Ground-state bootstrap of a ring of double wells with one diagonal

On the whole of ℝ⁴, with ħ = 1, H = ½(p_x² + p_y² + p_z² + p_w²) + V and
  V = −(x² + y² + z² + w²) + (x⁴ + y⁴ + z⁴ + w⁴) + 0.5(xw + xy + xz + yz + zw).
Bound the ground energy E₀ on both sides.

Bounds, including derived ones, are rounded outwards (lower ones down, upper ones up). Widths, growth factors and percentages come from the printed numbers.

Expanded, V = x⁴ + y⁴ + z⁴ + w⁴ − x² + 0.5xy + 0.5xz + 0.5xw − y² + 0.5yz − z² + 0.5zw − w². The ground state is invariant under (x, y, z, w) → (−x, −y, −z, −w), (y, w) → (w, y) and (x, z) → (z, x). The partial derivatives of V are
  V_x = 4x³ − 2x + 0.5y + 0.5z + 0.5w
  V_y = 4y³ + 0.5x − 2y + 0.5z
  V_z = 4z³ + 0.5x + 0.5y − 2z + 0.5w
  V_w = 4w³ + 0.5x + 0.5z − 2w
Stationarity, ⟨[H, O]⟩ = 0, gives
  O = xp_x: ⟨p_x²⟩ = 4⟨x⁴⟩ − 2⟨x²⟩ + 0.5⟨xy⟩ + 0.5⟨xz⟩ + 0.5⟨xw⟩
  O = yp_y: ⟨p_y²⟩ = 4⟨y⁴⟩ + 0.5⟨xy⟩ − 2⟨y²⟩ + 0.5⟨yz⟩
  O = xp_y − yp_x: −4⟨x³y⟩ + 4⟨xy³⟩ + 0.5⟨x²⟩ + 0.5⟨xz⟩ − 0.5⟨y²⟩ − 0.5⟨yz⟩ − 0.5⟨yw⟩ = 0
  O = xp_w − wp_x: −4⟨x³w⟩ + 4⟨xw³⟩ + 0.5⟨x²⟩ + 0.5⟨xz⟩ − 0.5⟨yw⟩ − 0.5⟨zw⟩ − 0.5⟨w²⟩ = 0
  O = yp_z − zp_y: −4⟨y³z⟩ + 4⟨yz³⟩ + 0.5⟨xy⟩ − 0.5⟨xz⟩ + 0.5⟨y²⟩ + 0.5⟨yw⟩ − 0.5⟨z²⟩ = 0
  O = zp_w − wp_z: −4⟨z³w⟩ + 4⟨zw³⟩ + 0.5⟨xz⟩ − 0.5⟨xw⟩ − 0.5⟨yw⟩ + 0.5⟨z²⟩ − 0.5⟨w²⟩ = 0
So E₀ = ⟨ε⟩, with ε = 3x⁴ + 3y⁴ + 3z⁴ + 3w⁴ − 2x² + xy + xz + xw − 2y² + yz − 2z² + zw − 2w².

Every state has ⟨O†O⟩ ≥ 0, and the ground state also has ⟨O†[H, O]⟩ ≥ 0, as O cannot lower its energy. For O = ∂_x + W, with a polynomial W, these are ⟨P⟩ ≥ 0 and ⟨N⟩ ≥ 0, where
  P = xV_x + W² − W_x, N = ½V_xx − 2WV_x + 0.5|∇W|², and likewise in the other variables.

From below:
  O = ∂_x + 0.9x + 0.3y + 0.2z + 0.3w: P₁ = 4x⁴ − 1.19x² + 1.04xy + 0.86xz + 1.04xw + 0.09y² + 0.12yz + 0.18yw + 0.04z² + 0.12zw + 0.09w² − 0.9
  O = ∂_y + 0.3x + 0.9y + 0.3z − 0.1w: P₂ = 4y⁴ + 0.09x² + 1.04xy + 0.18xz − 0.06xw − 1.19y² + 1.04yz − 0.18yw + 0.09z² − 0.06zw + 0.01w² − 0.9
  O = ∂_z + 0.2x + 0.3y + 0.9z + 0.3w: P₃ = 4z⁴ + 0.04x² + 0.12xy + 0.86xz + 0.12xw + 0.09y² + 1.04yz + 0.18yw − 1.19z² + 1.04zw + 0.09w² − 0.9
  O = ∂_w + 0.3x − 0.1y + 0.3z + 0.9w: P₄ = 4w⁴ + 0.09x² − 0.06xy + 0.18xz + 1.04xw + 0.01y² − 0.06yz − 0.18yw + 0.09z² + 1.04zw − 1.19w² − 0.9
  ε − 0.5P₁ − 0.5P₂ − 0.5P₃ − 0.5P₄ = x⁴ + y⁴ + z⁴ + w⁴ − 1.515x² − 0.07xy − 0.04xz − 0.07xw − 1.5y² − 0.07yz − 1.515z² − 0.07zw − 1.5w² + 1.8
This is −0.8 plus a sum of squares, whose exact Gram matrix has size 10.
Hence E₀ ≥ −0.8.

From above:
  O = ∂_x + 2.6x + 0.1y + 0.1z + 0.1w: N₅ = −20.8x⁴ − 0.8x³y − 0.8x³z − 0.8x³w + 16.4x² − 2.2xy − 2.2xz − 2.2xw − 0.1y² − 0.2yz − 0.2yw − 0.1z² − 0.2zw − 0.1w² + 2.395
  O = ∂_y + 0.1x + 2.8y + 0.1z: N₆ = −0.8xy³ − 22.4y⁴ − 0.8y³z − 0.1x² − 2.4xy − 0.2xz + 17.2y² − 2.4yz − 0.1z² + 2.93
  O = ∂_z + 0.1x + 0.1y + 2.6z + 0.1w: N₇ = −0.8xz³ − 0.8yz³ − 20.8z⁴ − 0.8z³w − 0.1x² − 0.2xy − 2.2xz − 0.2xw − 0.1y² − 2.2yz − 0.2yw + 16.4z² − 2.2zw − 0.1w² + 2.395
  O = ∂_w + 0.1x + 0.1z + 2.8w: N₈ = −0.8xw³ − 0.8zw³ − 22.4w⁴ − 0.1x² − 0.2xz − 2.4xw − 0.1z² − 2.4zw + 17.2w² + 2.93
  −ε − 0.17N₅ − 0.15N₆ − 0.17N₇ − 0.15N₈ = 0.536x⁴ + 0.136x³y + 0.136x³z + 0.136x³w + 0.12xy³ + 0.136xz³ + 0.12xw³ + 0.36y⁴ + 0.12y³z + 0.136yz³ + 0.536z⁴ + 0.136z³w + 0.12zw³ + 0.36w⁴ − 0.741x² − 0.232xy − 0.192xz − 0.232xw − 0.546y² − 0.232yz + 0.068yw − 0.741z² − 0.232zw − 0.546w² − 1.6933
This is −2.8 plus a sum of squares, whose exact Gram matrix has size 11.
Hence E₀ ≤ 2.8.

Give weight 1 to x, y, z and w and weight 2 to each momentum. Both conditions, for all O up to a total weight, and stationarity, for products of two such O, form a semidefinite program in the moments. Its least and greatest ⟨H⟩ bound E₀, and its duals are checked exactly. The width between the bounds is relative to the zero-point energy, E₀ − min V ≈ 3.19.

constraints | free moments | lower | upper | width | seconds
⟨V⟩ with position moments only | 19 | −1.9021 | none | — | 0.06
weight 2, without ⟨O†[H, O]⟩ ≥ 0 | 18 | −0.40 | none | — | 0.07
weight 2 (19 operators) | 18 | −0.40 | 2.68 | 0.97 | 0.1
weight 3 (55 operators) | 56 | 1.251 | 1.68 | 0.13 | 0.6
weight 4 (140 operators) | 138 | 1.28817 | 1.310 | 0.0068 | 5
weight 5 (316 operators) | 322 | 1.288472 | 1.288563 | 2.9×10⁻⁵ | 96

Trial states give E₀ ≤ 1.352 (Hartree product) and E₀ ≤ 1.288490 (15 oscillator states a variable). The bootstrap's upper bound passes the first at weight 4.

With constraints left out at weight 3, each bound's distance from the opposite end of the best interval, [1.288472, 1.288490], grows by the factor in brackets:

restriction | lower | upper
no O above weight 2 mixes three variables | 1.250 (×1.0) | 1.68 (×1.0)
⟨O†[H, O]⟩ ≥ 0 only to weight 2, stationarity kept | −0.40 (×45) | 2.68 (×3.6)
⟨O†O⟩ only to weight 2 | −0.40 (×45) | 2.68 (×3.6)
no O of weight 3 acts on x or z | 0.43 (×23) | 2.10 (×2.1)
no O of weight 3 acts on y or w | 0.45 (×22) | 2.12 (×2.1)

The same constraints bound other means. The further columns are uncertified.

mean of | certified at weight 3 | a loose optimum at weight 2, without ⟨O†[H, O]⟩ ≥ 0 | Hartree product state
x² | [0.35, 0.48] | 0.73 | 0.38
y² | [0.34, 0.47] | 0.73 | 0.38
xy | [−0.15, −0.01] | −0.24 | 0 within 10⁻⁴
yw | [−0.06, 0.15] | 0.21 | 0 within 10⁻⁴
x⁴ | [0.36, 0.50] | 0.54 | 0.37
p_x² | [0.70, 0.91] | 0.43 | 0.71

O = −0.97x + y − 0.97z + w + 0.14x³ − 0.05x²y − 0.03x²z − 0.05x²w − 0.03xz² − 0.05yz² + 0.14z³ − 0.05z²w has zero mean, ⟨O[H, O]⟩ ≤ 1.6654 and ⟨O²⟩ ≥ 1.1614, so E₁ − E₀ ≤ 1.434 (diagonalization gives 0.972). A Gaussian with variances 0.34, 0.34, 0.34 and 0.34 gives E₀ ≤ 1.498, above the best upper bound by 6.6% of the zero-point energy. The harmonic approximation min V + ½Σω, with min V ≈ −1.902 and ω ≈ 2.28, 2.34, 2.61, 2.75, gives 3.088, which is provably too high.